Inner projections for two particles on a sphere, with inverse-quartic repulsion

Two spin-½ fermions on the surface of a sphere in ℝ³ have H = −½(∇₁² + ∇₂²) + V, with V = 20/r⁴ along the chord r, for unit radius. E is the lowest level of symmetry ³Pᵉ, whose states are functions of r times x₁y₂ − x₂y₁.

Bounds are rounded outwards (lower ones down, upper ones up). Gaps come from the printed numbers.

Write the state as f(r) times the free state with orbital momenta 1 and 1. On f, H = 2 + K + V, and means ⟨…⟩ have the weight r³(4 − r²) on [0, 2]. Here Krᵏ = ¼k(k + 6) rᵏ − k(k + 2) rᵏ⁻², so Kr = −3/r + (7/4)r and Kr² = −8 + 4r². Its levels are 0, 4, 10, 18, … ⟨Krᵏ⟩ = 0 and ⟨r⟩ = 48/35 give ⟨r⁻¹⟩ = 4/5, ⟨r²⟩ = 2, ⟨r³⟩ = 64/21, ⟨r⁴⟩ = 24/5, ⟨r⁵⟩ = 256/33, ⟨r⁶⟩ = 64/5, ⟨r⁷⟩ = 3072/143 and ⟨r⁸⟩ = 256/7.

Schwarz's inequality gives V ≥ |g⟩⟨g|/⟨g²/V⟩ for any g. Choosing g = (K − ε)f makes this weaker repulsion solvable: it lifts as many of K's levels above ε as the quadratic form G = ⟨fg⟩ + ⟨g²/V⟩ has negative directions. Try f = 1, with Kf = 0 and 1/V = r⁴/20:
⟨r⁴f²⟩ = ⟨r⁴⟩ = 24/5.
So G = (6/25)ε² − ε, negative from 0 to 4.167. K's next level is 4, so this proves only E − 2 ≥ 4.

At ε = 4.172, two levels must be lifted:
f = 1 − 0.248r − 0.23r²
g = 0.744/r − 2.332 + 0.600656r + 0.03956r²
⟨fg⟩ ≈ −0.1798
⟨g²/V⟩ ≈ 0.1492;
f = 1 − 3.44r + 2.83r²
g = 10.32/r − 26.812 + 8.33168r − 0.48676r²
⟨fg⟩ ≈ ⟨10.32/r − 62.3128 + 129.77056r − 105.0257r² + 25.253109r³ − 1.3775308r⁴⟩ ≈ −15.78744
⟨g²/V⟩ ≈ ⟨5.32512r² − 27.669984r³ + 44.542461r⁴ − 22.841237r⁵ + 4.7759455r⁶ − 0.40555286r⁷ + 0.011846765r⁸⟩ ≈ 15.78692.
G ≈ [[−0.0306, 0.000105], [0.000105, −0.00052]] is negative definite, so E − 2 ≥ 4.172. Bazley's projection on 1, 2, 4, 8 and 16 of K's eigenfunctions gives 4.000, 4.106, 4.1747, 4.177286 and 4.177312248.

Building f from the first n of 1, r, r², …, with Rayleigh–Ritz in r, r², r³, …, encloses E − 2. Gaps are relative to V's shift of this level, about 4.18.
n | lower | upper | gap | time
2 | 3.99 | 4.36 | 8.9% | 10 ms
3 | 4.172 | 4.185 | 0.31% | 10 ms
4 | 4.1746 | 4.1790 | 0.11% | 20 ms
6 | 4.177267 | 4.177351 | 0.0020% | 20 ms
8 | 4.177307 | 4.177323 | 0.00038% | 30 ms
12 | 4.177312257 | 4.177312317 | 1.4×10⁻⁶% | 70 ms
So 6.177312257 ≤ E ≤ 6.177312317.